The transverse-field Ising model on a ring of 4 linked tetrahedra, at Γ = 3

With Pauli matrices on 16 sites, H = C − Γ Σ Xᵢ and C = Σ J ZᵢZⱼ over 28 bonds:
J = 2 on 1–2, 1–3, 1–16, 6–8, 7–8, 8–9, 9–10, 9–11, 10–11, 14–15, 14–16, 15–16
J = 1 on 1–4, 2–4, 3–4, 4–5, 5–6, 5–7, 5–8, 9–12, 10–12, 11–12, 12–13, 13–14, 13–15, 13–16
J = −1 on 2–3, 6–7
Bound the lowest energy E₀.

Bounds are rounded outwards (lower ones down, upper ones up), and the values g(b) are rounded down before they are summed. Errors come from the printed bounds.

C is least, −24, in 10 configurations, such as {1,4,6,7,9,12,14,15} down, which frustrates 1–4, 5–8, 9–12, 10–11, 13–16, 14–15. So −24 − 16×3 = −72 ≤ E₀ ≤ −48, the energy with every X = 1. Give each site half of its bonds' energy, of size at most ½Σ|J|. Xᵢ anticommutes with that, so E₀ ≥ −8×√(3² + 2²) − 4×√(3² + 2.5²) − 4×√(3² + 3.5²) ≥ −62.904. That ignores frustration. Sharing out only 0.9C, and bounding the rest by C's minimum, E₀ ≥ −0.1×24 − 8×√(3² + 1.8²) − 4×√(3² + 2.25²) − 4×√(3² + 3.15²) ≥ −62.789.

No off-diagonal element is positive, so E₀ ≥ min Hψ/ψ over configurations, for any ψ > 0 (Barta). Take ψ = r^(C/2) with r = 0.8704. If flipping site i raises C by 2bᵢ, then Hψ/ψ = Σ g(bᵢ) with g(b) = −b/2 − 3×0.8704ᵇ, which is at least −4.636 at b = 7, −3.999 at 5, −3.722 at 4, −3.479 at 3, −3.273 at 2, −3.112 at 1, −3 at 0, −2.947 at −1, −2.96 at −2, −3.05 at −3, −3.227 at −4, −3.506 at −5, −4.427 at −7. The worst configuration at 7 of the 30 values of C:
C | configurations | down spins of the worst | Hψ/ψ
−24 | 10 | {1,4,6,7,9,12,14,15} | 4g(5) + 4g(4) + 4g(2) + 4g(1) ≥ −56.424
−22 | 48 | {1,4,6,7,9,13,14} | g(7) + 2g(5) + 4g(4) + 2g(3) + 3g(2) + g(1) + g(0) + 2g(−1) ≥ −56.305
−20 | 166 | {1,4,6,7,9,13,14,15} | 2g(7) + 2g(5) + 4g(4) + 2g(2) + 2g(0) + 4g(−1) ≥ −56.492
−4 | 6290 | {2,3,5,8,10} | 2g(5) + 4g(4) + 2g(2) + 2g(1) + g(−1) + g(−2) + g(−4) + 2g(−5) + g(−7) ≥ −56.229
6 | 4312 | {1,4,6,7} | g(5) + 4g(4) + 2g(2) + g(1) + g(−3) + 2g(−4) + 4g(−5) + g(−7) ≥ −56.5
16 | 952 | {2,3,5} | 3g(4) + g(2) + g(1) + 2g(0) + 2g(−4) + 5g(−5) + 2g(−7) ≥ −56.389
36 | 2 | {} | 4g(−2) + 4g(−4) + 4g(−5) + 4g(−7) ≥ −56.48
The other 23 values of C give at least −56.474, so Barta's bound is E₀ ≥ −56.5.

The eigenvector certifies −52.72390 ≤ E₀ ≤ −52.72389. It has mean X ≈ 0.91, and weight ≈ 0.0057 on the 10 minima of C. Optimized Barta and Rayleigh bounds, with sizes counted after symmetry, and errors from that upper end relative to the 4.72389 that it gains below −48:
  log ψ ∝ C (1 parameter): −56.490 (80%) and −52.569 (3.3%)
  a weight per bond (11 parameters, 0.2 s): −54.254 (32%) and −52.658 (1.4%)
  + ZᵢZⱼ at distance 2 (19 parameters, 0.5 s): −53.384 (14%) and −52.7184 (0.12%)
  + all ZᵢZⱼ (38 parameters, 1 s): −53.115 (8.3%) and −52.7213 (0.055%)
  + any function of each bᵢ (50 parameters, 3 s): −52.835 (2.4%) and −52.7235 (<0.01%)
Minimizing ⟨H⟩ subject only to ⟨O†O⟩ ≥ 0 needs no enumeration. It gives −53.035 (6.6%; 120 moments) with O spanned by 1 and single Paulis, −53.035 (6.6%; 308 moments, 0.1 s) with bond ZZ too and −52.7257 (0.038%; 2170 moments, 6 s) with all bond strings.

The two simple lower bounds at other fields, each retuned, with wC shared out among the sites and the rest bounded by C's minimum:
Γ | w | anticommutation ≥ | r | Barta ≥ | E₀ ≤
0.25 | 0.05 | −27.30 | 0.6 | −25.17 | −24.29
1 | 0.3 | −36.93 | 0.7494 | −31.46 | −28.33
10 | 1 | −165.20 | 0.9533 | −163.23 | −161.51